A sum of squares for the XY model on an infinite stub chain

Each site has a spin ½ with Pauli matrices X, Y, Z, and a string is a product of these. H is the sum of h over all shifts of the site numbers by multiples of 3. Enclose the ground-state energy per cell, e₀, for
  (a) h = −2X₁X₂ − 3X₁X₃ − 2X₃X₄ − 2Y₁Y₂ − Y₁Y₃ − 2Y₃Y₄
  (b) h = −X₁X₂ + 3X₁X₃ − 2X₃X₄ − 2Y₁Y₂ − 2Y₁Y₃ − 2Y₃Y₄

Bounds are rounded outwards (lower ones down, upper ones up). Unless stated otherwise, percentages come from the rounded numbers as printed.

(a) Giving each term its own lowest eigenvalue, e₀ ≥ −12. The aim is to write the energy as a constant plus squares A†A, whose means cannot be negative. H is unchanged by shifts. Average the ground state over them, and write ≃ between operators that then have equal means. In A†A, two strings with real coefficients leave a cross term only if they commute, and a relative factor i reverses that. Take
  A₁ = 5 − 4X₃X₄ − 2Y₁Y₃ − Y₄Y₅
    A₁² = 46 − 40X₃X₄ − 20Y₁Y₃ − 10Y₄Y₅ + 4Y₁Y₃Y₄Y₅ ≃ 46 − 40X₃X₄ − 20Y₁Y₃ − 10Y₁Y₂ + 4Y₁Y₃Y₄Y₅
  A₂ = 2 − 5Y₃Y₄ − iZ₁Y₂X₃ − 4iY₃Z₄X₅
    A₂†A₂ = 46 − 20Y₃Y₄ + 10Z₁Y₂Z₃Y₄ − 40X₄X₅ ≃ 46 − 20Y₃Y₄ + 10Z₁Y₂Z₃Y₄ − 40X₁X₂
  A₃ = 6X₁ − 6X₃ − 3iZ₁Y₂ + 2iZ₃Y₄
    A₃†A₃ = 85 − 72X₁X₃ − 36Y₁Y₂ − 24Y₃Y₄ − 12Z₁Y₂Z₃Y₄
Let W = 6A₁² + 6A₂†A₂ + 5A₃†A₃, and compare it with the energy term by term:
operator | coefficient in W | in 120h
X₁X₂ | 6·(−40) = −240 | −240
X₁X₃ | 5·(−72) = −360 | −360
X₃X₄ | 6·(−40) = −240 | −240
Y₁Y₂ | 6·(−10) + 5·(−36) = −240 | −240
Y₁Y₃ | 6·(−20) = −120 | −120
Y₃Y₄ | 6·(−20) + 5·(−24) = −240 | −240
Y₁Y₃Y₄Y₅ | 6·4 = 24 | 0
Z₁Y₂Z₃Y₄ | 6·10 + 5·(−12) = 0 | 0
1 | 6·46 + 6·46 + 5·85 = 977 | 0
So 120h ≃ W − 977 − 24Y₁Y₃Y₄Y₅. As ⟨W⟩ ≥ 0 and no string's mean exceeds 1 in size, e₀ ≥ (−977 − 24)/120 = −1001/120 ≥ −8.3417.

For an upper bound, start from the uniform mixture with X₁X₂ = X₁X₃ = X₃X₄ = 1, repeated every three sites. With c = cos θ and s = sin θ, U = exp(iθG/2) has U†PU = cP + i·sPG if P anticommutes with G. Apply U, with all its repeats, in turn for
  G = Z₁Y₂X₃, c₁ = 12/13, s₁ = −5/13
  G = Y₃Z₄X₅, c₂ = 24/25, s₂ = −7/25
Only products of the fixed strings have nonzero means in the starting state, so ⟨X₁X₂⟩ = c₂ = 24/25, ⟨X₁X₃⟩ = c₁c₂² = 6912/8125, ⟨X₃X₄⟩ = c₁ = 12/13, ⟨Y₁Y₂⟩ = −s₁ = 5/13, ⟨Y₁Y₃⟩ = 0, ⟨Y₃Y₄⟩ = −s₂ = 7/25. This gives ⟨h⟩ = −2·(24/25) − 3·(6912/8125) − 2·(12/13) − 2·(5/13) − 2·(7/25) ≤ −7.6475.

Hence −8.3417 ≤ e₀ ≤ −7.6475, a gap of 9.1% of the trial energy's depth below the spectrum's mean (at 0). A ring of 12 sites gives −7.763 (uncertified). Of the unrounded lower bound's slack in that ring, in shares rounded to add up, the squares in turn hold 29%, 19%, 21%, and the leftover terms 31%.

(b) Term by term, e₀ ≥ −12. Average as before. Take
  A₁ = 1 − 2Y₃Y₄ + iZ₁Y₂X₃ − iY₃Z₄X₅
    A₁†A₁ = 7 − 4Y₃Y₄ − 4Z₁Y₂Z₃Y₄ − 4X₄X₅ ≃ 7 − 4Y₃Y₄ − 4Z₁Y₂Z₃Y₄ − 4X₁X₂
  A₂ = 3 − X₁X₂ − 4Y₁Y₃ − 2iY₁Z₃X₄
    A₂†A₂ = 30 − 6X₁X₂ − 24Y₁Y₃ − 4Z₁X₂Z₃X₄ − 16X₃X₄
  A₃ = 2 − 4X₃X₄ + iZ₁X₂Y₃ + 3iX₃Z₄Y₅
    A₃†A₃ = 30 − 16X₃X₄ + 8Z₁X₂Z₃X₄ − 24Y₄Y₅ ≃ 30 − 16X₃X₄ + 8Z₁X₂Z₃X₄ − 24Y₁Y₂
  A₄ = 6X₁ + 6X₃ − 2iZ₁Y₂ − 3iZ₃Y₄
    A₄†A₄ = 85 + 72X₁X₃ − 24Y₁Y₂ − 36Y₃Y₄ + 12Z₁Y₂Z₃Y₄
Let W = 3A₁†A₁ + 2A₂†A₂ + A₃†A₃ + A₄†A₄:
operator | in W | in 24h
X₁X₂ | 3·(−4) + 2·(−6) = −24 | −24
X₁X₃ | 72 | 72
X₃X₄ | 2·(−16) − 16 = −48 | −48
Y₁Y₂ | −24 − 24 = −48 | −48
Y₁Y₃ | 2·(−24) = −48 | −48
Y₃Y₄ | 3·(−4) − 36 = −48 | −48
Z₁Y₂Z₃Y₄ | 3·(−4) + 12 = 0 | 0
Z₁X₂Z₃X₄ | 2·(−4) + 8 = 0 | 0
1 | 3·7 + 2·30 + 30 + 85 = 196 | 0
So 24h ≃ W − 196. As ⟨W⟩ ≥ 0, e₀ ≥ −49/6 ≥ −8.1667.

For an upper bound, start from the uniform mixture with X₁X₂ = X₃X₄ = 1, X₁X₃ = −1, repeated every three sites. Apply U, with all its repeats, in turn for
  G = Z₁X₂Y₃, c₁ = 12/13, s₁ = −5/13
  G = Z₁Y₂X₃, c₂ = 12/13, s₂ = 5/13
  G = Y₃Z₄X₅, c₃ = 24/25, s₃ = −7/25
Then ⟨X₁X₂⟩ = c₁c₃ = 288/325, ⟨X₁X₃⟩ = −c₂c₃² = −6912/8125, ⟨X₃X₄⟩ = c₁²c₂ = 1728/2197, ⟨Y₁Y₂⟩ = s₂ = 5/13, ⟨Y₁Y₃⟩ = −s₁c₃ = 24/65, ⟨Y₃Y₄⟩ = −c₁s₃ = 84/325. This gives ⟨h⟩ = −288/325 + 3·(−6912/8125) − 2·(1728/2197) − 2·(5/13) − 2·(24/65) − 2·(84/325) ≤ −7.0359.

Hence −8.1667 ≤ e₀ ≤ −7.0359, a gap of 16% of the trial energy's depth below the spectrum's mean (at 0). A ring of 12 sites gives −7.347. The squares hold 22%, 27%, 22%, 29%.